Heisenberg wheel of six spins with a mode that reaches three spins

With Pauli matrices X, Y, Z, and no cut-off on the quanta, whose energy is the unit,
H = h + a†a + gV(a + a†), g = 0.5,
h = 0.25(Z₁ + Z₂ + Z₃ + Z₄ + Z₅ + Z₆) + 0.5(X₁X₂ + Y₁Y₂ + Z₁Z₂ + X₁X₃ + Y₁Y₃ + Z₁Z₃ + X₁X₄ + Y₁Y₄ + Z₁Z₄ + X₁X₅ + Y₁Y₅ + Z₁Z₅ + X₁X₆ + Y₁Y₆ + Z₁Z₆ + X₂X₃ + Y₂Y₃ + Z₂Z₃ + X₂X₆ + Y₂Y₆ + Z₂Z₆ + X₃X₄ + Y₃Y₄ + Z₃Z₄ + X₄X₅ + Y₄Y₅ + Z₄Z₅ + X₅X₆ + Y₅Y₆ + Z₅Z₆),
V = Z₃ + Z₅ + Z₆.
Enclose the lowest energy E.

Bounds are rounded outwards (lower ones down, upper ones up). Gaps come from the printed numbers.

h has the lowest level −5.236. With |A|² = A†A, dropping |a + gV|² leaves h − 0.25V² ≥ −6.405, where
V² = 3 + 2(Z₃Z₅ + Z₃Z₆ + Z₅Z₆).
The bound ignores the commutators
C = [h, V] = −i(X₁Y₃ − Y₁X₃ + X₁Y₅ − Y₁X₅ + X₁Y₆ − Y₁X₆ + X₂Y₃ − Y₂X₃ + X₂Y₆ − Y₂X₆ − X₃Y₄ + Y₃X₄ + X₄Y₅ − Y₄X₅),
D = [V, C] = −2(X₁X₃ + Y₁Y₃ + X₁X₅ + Y₁Y₅ + X₁X₆ + Y₁Y₆ + X₂X₃ + Y₂Y₃ + X₂X₆ + Y₂Y₆ + X₃X₄ + Y₃Y₄ + X₄X₅ + Y₄Y₅),
C†C = 14 + 4(X₁X₂ + Y₁Y₂ + X₁X₄ + Y₁Y₄ + X₃X₅ + Y₃Y₅ + X₃X₆ + Y₃Y₆) − 2(Z₁Z₃ + Z₁Z₅ + Z₁Z₆ + Z₂Z₃ − X₂X₄ − Y₂Y₄ + Z₂Z₆ + Z₃Z₄ + Z₄Z₅ − X₅X₆ − Y₅Y₆) + 2(X₁X₂Y₃Y₅ − X₁Y₂X₃Y₅ − Y₁X₂Y₃X₅ + Y₁Y₂X₃X₅ − X₁Y₂X₃Y₆ − X₁Y₂Y₃X₆ − Y₁X₂X₃Y₆ − Y₁X₂Y₃X₆ + X₁X₂Y₅Y₆ − X₁Y₂Y₅X₆ − Y₁X₂X₅Y₆ + Y₁Y₂X₅X₆ − X₁X₃Y₄Y₅ − X₁Y₃Y₄X₅ − Y₁X₃X₄Y₅ − Y₁Y₃X₄X₅ − X₁X₃Y₄Y₆ + X₁Y₃X₄Y₆ + Y₁X₃Y₄X₆ − Y₁Y₃X₄X₆ + X₁X₄Y₅Y₆ − X₁Y₄X₅Y₆ − Y₁X₄Y₅X₆ + Y₁Y₄X₅X₆ + X₂Y₃X₄Y₅ − X₂Y₃Y₄X₅ − Y₂X₃X₄Y₅ + Y₂X₃Y₄X₅ − X₂X₃Y₄Y₆ + X₂Y₃X₄Y₆ + Y₂X₃Y₄X₆ − Y₂Y₃X₄X₆ + X₂X₄Y₅Y₆ − X₂Y₄X₅Y₆ − Y₂X₄Y₅X₆ + Y₂Y₄X₅X₆) + 4(X₁X₂Y₃Y₆ + Y₁Y₂X₃X₆ + X₁Y₃X₄Y₅ + Y₁X₃Y₄X₅).

Eigenstates have ⟨[H, Va]⟩ = ⟨(C − V)a − gV²⟩ = 0. Adding cg times this and its adjoint turns the square into |a + g(1 − c)V − gcC|², and leaves h − g²[(1 + c²)V² − c(1 − c)D + c²C†C]. Its lowest level, a lower bound on E for any c, is at least −6.132 at c = 0.1, −6.058 at 0.15, −6.025 at 0.2, −6.033 at 0.25 and −6.212 at 0.3 (near the best of eleven values tried, 20 ms in all). For c = 0.2 the operator is
h − 0.26V² + 0.04D − 0.01C†C.

The adiabatic bound works with the coordinate q = (a + a†)/2 instead. The zero-point energy of an oscillator of frequency κ gives a†a ≥ (1 − κ²)q² − (1 − κ)/2, and what is left can be minimized at each q. The lowest level of h + qV is concave in q, so it lies above its chords, and its slope is at most 3 in size. At q = −1.75, −1.5, …, 1.75 it is at least −8.459, −7.824, −7.215, −6.64, −6.116, −5.672, −5.355, −5.237, −5.355, −5.672, −6.116, −6.64, −7.215, −7.88, −8.585. With κ = 0.15 the worst piece is −3.89 − 2.66q + 0.9775q² − 0.425, at q ≈ 1.361, so E ≥ −6.125. A finer and wider grid gives −6.114 at κ = 0.15, and a coherent state at q = 1.1875 gives E ≤ −5.656.

Ritz gives −5.545 with 1 quantum, −5.676 with 2, −5.786 with 4 and −5.81070 with 8. From below, E ≥ x if every 64×64 pivot Fₙ = h + n − x − (n + 1)g²VFₙ₊₁⁻¹V is positive, where a completed square shows Fₙ ≥ n/2 for large n. With that and Ritz at 23 quanta, E is in [−5.8108516, −5.8108515] (0.1 s). Relative to the shift from h's level (≈ 0.575) the gaps are 103% (square), 37% (commutator) and 53% (adiabatic).

uncertified means | h | V² | D | C†C
lowest level at c = 0 | −5.01 | 5.56 | 14.35 | 12.57
at c = 0.2 | −4.89 | 5.98 | 13.46 | 11.70
Ritz state, with ⟨a†a⟩ ≈ 0.86 | −4.58 | 5.91 | 12.22 | 22.59

As g varies, with the lower bounds on the left:
g | square | commutator (c) | adiabatic (κ) | E | coherent state
0.125 | −5.297 | −5.271 (0.2) | −5.269 (0.94) | [−5.257, −5.256] | −5.236
0.25 | −5.487 | −5.383 (0.2) | −5.373 (0.75) | [−5.326, −5.325] | −5.236
0.375 | −5.839 | −5.606 (0.2) | −5.601 (0.4) | [−5.472, −5.471] | −5.244
0.5 | −6.405 | −6.025 (0.2) | −6.114 (0.15) | [−5.811, −5.810] | −5.656
0.75 | −8.429 | −8.288 (0.05) | −8.725 (0.05) | [−8.246, −8.245] | −8.237
1 | −12.141 | −12.107 (0.05) | −12.571 (0.05) | [−12.078, −12.077] | −12.073